Twelve spin-½ fermions on Haldane's sphere at 2l = 11 with Gaussian repulsion, total spin 4

N = 12 spin-½ fermions share the 12 orbitals of one Landau level on a sphere, a finite shell with l = 11/2. That is the value 2l = N − 1 of the ferromagnetic ν = 1 state. With n_m the number of pairs of angular momentum 2l − m (spin triplets for odd m, singlets otherwise), and Haldane's pseudopotentials V_m as coefficients,
H = 0.713 n₀ + 0.516 n₁ + 0.381 n₂ + 0.287 n₃ + 0.22 n₄ + 0.174 n₅ + 0.141 n₆ + 0.118 n₇ + 0.101 n₈ + 0.091 n₉ + 0.084 n₁₀ + 0.081 n₁₁.
These are the rounded values for exp(−r²/8) in the n = 0 Landau level, with r the chord in magnetic lengths ℓ and radius √(11/2). There is no neutralizing background. Bound the lowest energy E with total spin S = 4.

After allowing for any numerical error, bounds are rounded outwards (lower ones down, upper ones up), and the certificate's constant down. Gaps come from the printed numbers.

The 12 numbers n_m ≥ 0 sum to 66, of which S(S + 1)/2 + 3N(N − 2)/8 = 55 are triplets. Spread evenly over the pair states they give 20.465, the mean energy of all 4,212 states with S = S_z = 4. The best S = 4 vector in 256 occupation states (0.1 s) gives E ≤ 19.605. Gaps to the upper bound are given as shares of the 0.860 gained below that mean.

Minimizing ⟨H⟩ over mean n_m, under conditions that every state obeys, bounds E from below. The rank-k density multipole has the square G_k = 12 + 2 Σ R_k(m) n_m ≥ 0, where the 6j symbol in R_k(m) = 12(−1)^m{11/2 11/2 11−m; 11/2 11/2 k} makes it a polynomial in x = (11 − m)(12 − m)/71.5 − 1: R₁ = x, R₂ = (429 x² + 6 x − 143)/280. The spin density gives G′_k = 36 + 2 (Σ_triplet − 3 Σ_singlet) R_k n_m ≥ 0.
With G₁ alone, the minimum 17.127 has n₃ = 682/15, n₄ = 11 and n₅ = 143/15, where R₁ ≈ 0.007, −0.217, −0.413 and G₁ = 0.
With G₁ and G₂ alone, the minimum 19.303 has n₁ = 192/19, n₂ = 11, n₃ ≈ 30.39 and n₁₁ = 14.5, where R₂ ≈ −0.055, −0.403, −0.510, 1.000 and G₁ = G₂ = 0.
With G₁, …, G₃ alone, the minimum 19.564 has n₁ = 352/17, n₃ = 242/13, n₅ = 175/17, n₇ = 70/13 and n₈ = 11, where R₃ ≈ −0.429, −0.049, 0.455, 0.176, −0.167 and G₁ = G₂ = G₃ = 0.
With G₁, …, G₄ alone, the minimum 19.565 has n₁ ≈ 21.04, n₃ = 649/39, n₅ = 251/17, n₇ = 84/65, n₈ = 11 and n₁₁ = 19/15, where R₄ ≈ −0.478, 0.395, −0.087, −0.432, −0.176, 1.000 and G₁ = G₂ = G₃ = G₄ = 0.
Each row gives the bound, and the multipole that its minimum violates most (relative to its constant term), both from unrounded n_m.
conditions | E ≥ | gap | worst multipole | time
G_k, k ≤ 1 | 17.127 | 288% | G₂ = −49 | 1 ms
G_k, k ≤ 2 | 19.303 | 35% | G₃ = −37 | 2 ms
G_k, k ≤ 3 | 19.564 | 4.8% | G₆ = −11 | 2 ms
G_k, k ≤ 4 | 19.565 | 4.7% | G₉ = −14 | 3 ms
G_k, k ≤ 5 | 19.565 | 4.7% | G₉ = −14 | 3 ms
G_k, k ≤ 6 | 19.566 | 4.5% | G₉ = −14 | 3 ms
G_k, k ≤ 8 | 19.566 | 4.5% | G₉ = −14 | 4 ms
G_k, k ≤ 10 | 19.567 | 4.4% | all ≥ 0 | 6 ms
all G_k, G′_k | 19.567 | 4.4% | all ≥ 0 | 10 ms
Onsager's choice, subtracting the potential's own multipole expansion, gives 19.537 (gap 7.9%).

A rounded certificate for the full linear program subtracts
0.17687 G₁ + 0.05508 G₂ + 0.00895 G₃ + 0.00117 G₄ + 0.00046 G₅ + 0.0003 G₆ + 0.00003 G₇ + 0.00012 G₉ + 0.00066 (triplets − 55)
from H, leaving the constant −2.87946 and pair energies ≥ 0.34009. So E ≥ 66·0.34009 − 2.87946 ≥ 19.566. The best trial state's excess of 0.039 over that sits, by unrounded values, in G₂ (61%), G₃ (23%) and G₄ (5%), with the other 11% in smaller terms. The unrounded certificate, which isn't printed, proves the stronger 19.567.

For cubic O, O†O + OO† has no three-body part, so it constrains the n_m too. Its positivity for O = a†a†a† (T1: 28 blocks up to 4×4, 60 ms) gives 19.577 (gap 3.3%). Adding O = a†a†a (T2: 33 blocks up to 12×12, 0.2 s) gives 19.590 (gap 1.7%). In all, 19.590 ≤ E ≤ 19.605, with the lower bound from the run with T2, whose own certificate isn't printed.

The mean n_m for m ≤ 9 at each optimum, and the structure factor from all the unrounded n_m (uncertified):
m | x | spread evenly | linear program | + T1, T2 | best trial
0 | 0.85 | 3.24 | 0.03 | 0.60 | 0.75
1 | 0.54 | 17.50 | 20.64 | 19.35 | 18.95
2 | 0.26 | 2.68 | 1.70 | 2.00 | 2.59
3 | 0.01 | 14.17 | 12.51 | 14.59 | 14.25
4 | −0.22 | 2.12 | 6.73 | 3.02 | 2.79
5 | −0.41 | 10.83 | 8.11 | 10.15 | 10.36
6 | −0.58 | 1.55 | 0 | 2.65 | 2.42
7 | −0.72 | 7.50 | 10.27 | 6.54 | 6.92
8 | −0.83 | 0.99 | 2.54 | 1.88 | 1.69
9 | −0.92 | 4.17 | 1.24 | 3.61 | 3.76
G_k/12 for k = 1, …, 11, linear program: 0, 0, 0, 0, 0, 0, 0, 1.50, 0, 0.53, 0.32.
+ T1, T2: 0.00, 0.02, 0.07, 0.14, 0.11, 0.17, 0.23, 0.31, 0.39, 0.49, 0.54.
Best trial: 0.00, 0.03, 0.08, 0.13, 0.18, 0.23, 0.28, 0.33, 0.38, 0.43, 0.48.

The same conditions, spin by spin:
S | E ≥ | E ≤
0 | 19.604 | 19.681
1 | 19.602 | 19.665
2 | 19.599 | 19.639
3 | 19.595 | 19.628
4 | 19.590 | 19.605
5 | 19.583 | 19.596
6 | 19.574 | 19.576
So the ground state has S = 6.